Ground-state bootstrap of two planar rotors with nematic coupling

The angles φⱼ have period 2π, and nⱼ = −i ∂/∂φⱼ has no cut-off. H = n₁² + n₂² + V, with
  V = 1.5 cos(φ₁ − φ₂) − 6 cos 3φ₁ − 6 cos 3φ₂ − 3 cos(2φ₁ − 2φ₂).
Bound the ground energy E₀ on both sides.

Bounds are rounded outwards (lower ones down, upper ones up). Gaps and growth factors come from the printed numbers.

The ground state is invariant under (φ₁, φ₂) → (−φ₁, −φ₂) and (φ₁, φ₂) → (φ₂, φ₁). For an angle θ, write i[H, θ] = 2κm with [θ, m] = i, and V′ = i[m, V]. The stationarity of m sin tθ is the recursion 2κt⟨m cos tθ m⟩ = ⟨V′ sin tθ⟩ − ½κt³⟨cos tθ⟩. For instance, at t = 1:
  θ = 3φ₁: κ = 9, m = (1/3)n₁, V′ = −0.5 sin(φ₁ − φ₂) + 6 sin 3φ₁ + 2 sin(2φ₁ − 2φ₂)
    ⟨m cos θ m⟩ = (12 − 18⟨cos 3φ₁⟩ − ⟨cos(2φ₁ + φ₂)⟩ + 4⟨cos(φ₁ + 2φ₂)⟩ + ⟨cos(4φ₁ − φ₂)⟩ − 12⟨cos 6φ₁⟩ − 4⟨cos(5φ₁ − 2φ₂)⟩)/72
  θ = 2φ₁ − 2φ₂: κ = 8, m = 0.25n₁ − 0.25n₂, V′ = −0.75 sin(φ₁ − φ₂) + 4.5 sin 3φ₁ − 4.5 sin 3φ₂ + 3 sin(2φ₁ − 2φ₂)
    ⟨m cos θ m⟩ = (12 − 3⟨cos(φ₁ − φ₂)⟩ + 18⟨cos(2φ₁ + φ₂)⟩ + 18⟨cos(φ₁ + 2φ₂)⟩ − 32⟨cos(2φ₁ − 2φ₂)⟩ + 3⟨cos(3φ₁ − 3φ₂)⟩ − 18⟨cos(5φ₁ − 2φ₂)⟩ − 18⟨cos(2φ₁ − 5φ₂)⟩ − 12⟨cos(4φ₁ − 4φ₂)⟩)/128
  θ = φ₁ − φ₂: κ = 2, m = 0.5n₁ − 0.5n₂, V′ = −1.5 sin(φ₁ − φ₂) + 9 sin 3φ₁ − 9 sin 3φ₂ + 6 sin(2φ₁ − 2φ₂)
    ⟨m cos θ m⟩ = (−3 + 8⟨cos(φ₁ − φ₂)⟩ + 18⟨cos(2φ₁ + φ₂)⟩ + 18⟨cos(φ₁ + 2φ₂)⟩ + 3⟨cos(2φ₁ − 2φ₂)⟩ − 18⟨cos(4φ₁ − φ₂)⟩ − 18⟨cos(φ₁ − 4φ₂)⟩ − 12⟨cos(3φ₁ − 3φ₂)⟩)/16

For a real periodic F, H is the local energy ε = (H exp F)/exp F plus a positive form in the operators ∂ⱼ − ∂ⱼF. Take
  F = −0.41 cos(φ₁ − φ₂) + 0.43 cos 3φ₁ + 0.43 cos 3φ₂ + 0.21 cos(2φ₁ − 2φ₂)
  ∂₁F = 0.41 sin(φ₁ − φ₂) − 1.29 sin 3φ₁ − 0.42 sin(2φ₁ − 2φ₂)
  ∂₂F = −0.41 sin(φ₁ − φ₂) − 1.29 sin 3φ₂ + 0.42 sin(2φ₁ − 2φ₂)
  ε = −2.0086 + 1.0244 cos(φ₁ − φ₂) − 2.13 cos 3φ₁ − 0.0129 cos(2φ₁ + φ₂) − 0.0129 cos(φ₁ + 2φ₂) − 2.13 cos 3φ₂ − 1.1519 cos(2φ₁ − 2φ₂) − 0.5289 cos(4φ₁ − φ₂) − 0.5289 cos(φ₁ − 4φ₂) + 0.83205 cos 6φ₁ − 0.3444 cos(3φ₁ − 3φ₂) + 0.83205 cos 6φ₂ + 0.5418 cos(5φ₁ − 2φ₂) + 0.5418 cos(2φ₁ − 5φ₂) + 0.1764 cos(4φ₁ − 4φ₂)
A sum of squares proves ε ≥ −5.5, so E₀ ≥ −5.5.

At level L, an operator O combines products of up to L of V's exponentials, and of up to L − 1 with one nⱼ. Every state has ⟨O†O⟩ ≥ 0, and the ground state is stationary and has ⟨O†[H, O]⟩ ≥ 0 too. The least and greatest ⟨H⟩ that they allow bound E₀, by exactly checked semidefinite duals. The gap is from the lower bound to the best trial energy, relative to the energy gained from V, −E₀ ≈ 4.06.

L | operators | lower, from ⟨O†O⟩ alone | lower | upper | gap | seconds
1 | 11 | −5.37 | −4.85 | none | 0.19 | 0.1
2 | 49 | −4.161 | −4.075 | −1.28 | 0.0032 | 0.5
3 | 129 | −4.0713 | −4.0618515 | −2.87 | 2.2×10⁻⁶ | 6

Trial states give E₀ ≤ −3.53 (a product state) and E₀ ≤ −4.0618427 (all |nⱼ| ≤ 15). With constraints left out at level 2:

restriction | lower | distance from the best trial energy grows by
no exponential multiplies an nⱼ | −4.21 | ×11
only multiples of one term's angle | −4.159 | ×7.4
⟨O†[H, O]⟩ ≥ 0 only at level 1, stationarity kept | −4.154 | ×7.0
no new operator uses 3φ₁ or 3φ₂ | −4.53 | ×36
no new operator uses φ₁ − φ₂ | −4.101 | ×3.0

The constraints bound other means too. The last two columns are uncertified.

mean of | certified at level 2, with ⟨H⟩ ≤ the trial energy | an optimum of ⟨O†O⟩ ≥ 0 at level 1 | product state
cos(2φ₁ − 2φ₂) | [0.162, 0.253] | 0.53 | 0.035
cos(φ₁ − φ₂) | [−0.67, −0.40] | 0.27 | −0.53
cos 3φ₁ | [0.417, 0.456] | 0.56 | 0.48
n₁² | [1.23, 1.39] | 1.24 | 1.55
n₁n₂ | [−0.272, −0.183] | −0.16 | 0 within 10⁻⁴

Second-order perturbation theory gives −5.13, which is provably too low. The harmonic approximation min V + ½Σω, with min V ≈ −13.5 and ω ≈ 10.39, 12.25, gives −2.18, which is provably too high.